Kerr modes with hopping on an open chain of three sites

The a are boson annihilation operators, with no limit on the numbers n = a†a. Enclose the lowest eigenvalue E₀ of
  (a) H = 6a₂†a₂ + a₁†²a₁² + a₂†²a₂² + a₃†²a₃² − (8a₁ + 3a₂ + 8a₃ + a₂†a₁ + a₃†a₂ + h.c.)
  (b) H = −8a₁†a₁ + 6a₂†a₂ + 6a₃†a₃ + 3a₁†²a₁² + a₂†²a₂² + a₃†²a₃² − (2a₁ + 2a₂ + 12a₃ + 3a₂†a₁ + 2a₃†a₂ + h.c.)
  (c) H = −2a₁†a₁ + 4a₂†a₂ − 2a₃†a₃ + 3a₁†²a₁² + a₂†²a₂² + 3a₃†²a₃² − (8a₁ + 6a₂ + 8a₃ + 3a₂†a₁ + 3a₃†a₂ + h.c.)
  (d) H = a₁†a₁ + a₂†a₂ + a₃†a₃ + 3a₁†²a₁² + 2a₂†²a₂² + 3a₃†²a₃² − (8a₁ + 12a₂ + 8a₃ + 6a₂†a₁ + 6a₃†a₂ + h.c.)

Bounds are rounded outwards (lower ones down, upper ones up). Percentages come from the rounded numbers as printed.

(a) With |A|² = A†A, put each term that changes the n's into a square:
  (1/2)|a₁ − 2a₂|² = (1/2)a₁†a₁ + 2a₂†a₂ − (a₂†a₁ + h.c.)
  (1/2)|2a₂ − a₃|² = 2a₂†a₂ + (1/2)a₃†a₃ − (a₃†a₂ + h.c.)
  (8/15)|−5 + 3a₁|² = 40/3 + (24/5)a₁†a₁ − (8a₁ + h.c.)
  3|−1 + a₂|² = 3 + 3a₂†a₂ − (3a₂ + h.c.)
  (8/15)|−5 + 3a₃|² = 40/3 + (24/5)a₃†a₃ − (8a₃ + h.c.)
Since a†²a² = n(n − 1), what is left is −89/3 and a function of each whole number n:
  n₁(n₁ − 1) − (53/10)n₁ ≥ −99/10, at n₁ = 3
  n₂(n₂ − 1) − n₂ ≥ −1, at n₂ = 1
  n₃(n₃ − 1) − (53/10)n₃ ≥ −99/10, at n₃ = 3
The squares are nonnegative, so adding all this gives E₀ ≥ −757/15 ≥ −50.4667.

For an upper bound, take coherent states with α = (1.6, 0.8, 1.6), which replace each a and a† by its α. Then ⟨H⟩ = 6·0.64 + 6.5536 + 0.4096 + 6.5536 − 16·1.6 − 6·0.8 − 16·1.6 − 2·1.28 − 2·1.28 = −43.7632.

Hence −50.4667 ≤ E₀ ≤ −43.7632, a gap of 15% of the trial energy's depth below the vacuum (at 0). Numerically (uncertified) E₀ ≈ −45.4073, so the lower bound has 75% of the slack.

(b) Take
  (1/4)|3a₁ − 4a₂|² = (9/4)a₁†a₁ + 4a₂†a₂ − (3a₂†a₁ + h.c.)
  2|a₂ − a₃|² = 2a₂†a₂ + 2a₃†a₃ − (2a₃†a₂ + h.c.)
  (1/3)|−3 + 2a₁|² = 3 + (4/3)a₁†a₁ − (2a₁ + h.c.)
  2|−1 + a₂|² = 2 + 2a₂†a₂ − (2a₂ + h.c.)
  2|−3 + 2a₃|² = 18 + 8a₃†a₃ − (12a₃ + h.c.)
What is left is −23 and
  3n₁(n₁ − 1) − (139/12)n₁ ≥ −103/6, at n₁ = 2
  n₂(n₂ − 1) − 2n₂ ≥ −2, at n₂ = 1
  n₃(n₃ − 1) − 4n₃ ≥ −6, at n₃ = 2
So E₀ ≥ −289/6 ≥ −48.1667.

For an upper bound, take coherent states with α = (1.4, 1, 1.4). Then ⟨H⟩ = −8·1.96 + 6 + 6·1.96 + 3·3.8416 + 1 + 3.8416 − 4·1.4 − 4 − 24·1.4 − 6·1.4 − 4·1.4 = −38.7536.

Hence −48.1667 ≤ E₀ ≤ −38.7536, a gap of 24% of the trial energy's depth below the vacuum (at 0). Numerically E₀ ≈ −42.5692, so the lower bound has 59% of the slack.

(c) Take
  (1/4)|4a₁ − 3a₂|² = 4a₁†a₁ + (9/4)a₂†a₂ − (3a₂†a₁ + h.c.)
  (1/4)|3a₂ − 4a₃|² = (9/4)a₂†a₂ + 4a₃†a₃ − (3a₃†a₂ + h.c.)
  (4/3)|−3 + 2a₁|² = 12 + (16/3)a₁†a₁ − (8a₁ + h.c.)
  (2/5)|−5 + 3a₂|² = 10 + (18/5)a₂†a₂ − (6a₂ + h.c.)
  (4/3)|−3 + 2a₃|² = 12 + (16/3)a₃†a₃ − (8a₃ + h.c.)
What is left is −34 and
  3n₁(n₁ − 1) − (34/3)n₁ ≥ −50/3, at n₁ = 2
  n₂(n₂ − 1) − (41/10)n₂ ≥ −63/10, at n₂ = 3
  3n₃(n₃ − 1) − (34/3)n₃ ≥ −50/3, at n₃ = 2
So E₀ ≥ −2209/30 ≥ −73.6334.

For an upper bound, take coherent states with α = (1.4, 1.6, 1.4). Then ⟨H⟩ = −2·1.96 + 4·2.56 − 2·1.96 + 3·3.8416 + 6.5536 + 3·3.8416 − 16·1.4 − 12·1.6 − 16·1.4 − 6·2.24 − 6·2.24 = −58.8768.

Hence −73.6334 ≤ E₀ ≤ −58.8768, a gap of 25% of the trial energy's depth below the vacuum (at 0). Numerically E₀ ≈ −63.2255, so the lower bound has 71% of the slack.

(d) Take
  (1/2)|4a₁ − 3a₂|² = 8a₁†a₁ + (9/2)a₂†a₂ − (6a₂†a₁ + h.c.)
  (1/2)|3a₂ − 4a₃|² = (9/2)a₂†a₂ + 8a₃†a₃ − (6a₃†a₂ + h.c.)
  (4/3)|−3 + 2a₁|² = 12 + (16/3)a₁†a₁ − (8a₁ + h.c.)
  6|−2 + a₂|² = 24 + 6a₂†a₂ − (12a₂ + h.c.)
  (4/3)|−3 + 2a₃|² = 12 + (16/3)a₃†a₃ − (8a₃ + h.c.)
What is left is −48 and
  3n₁(n₁ − 1) − (37/3)n₁ ≥ −19, at n₁ = 3
  2n₂(n₂ − 1) − 14n₂ ≥ −32, at n₂ = 4
  3n₃(n₃ − 1) − (37/3)n₃ ≥ −19, at n₃ = 3
So E₀ ≥ −118.

For an upper bound, take coherent states with α = (1.5, 2, 1.5). Then ⟨H⟩ = 2.25 + 4 + 2.25 + 3·5.0625 + 2·16 + 3·5.0625 − 16·1.5 − 24·2 − 16·1.5 − 12·3 − 12·3 = −97.125.

Hence −118 ≤ E₀ ≤ −97.125, a gap of 21% of the trial energy's depth below the vacuum (at 0).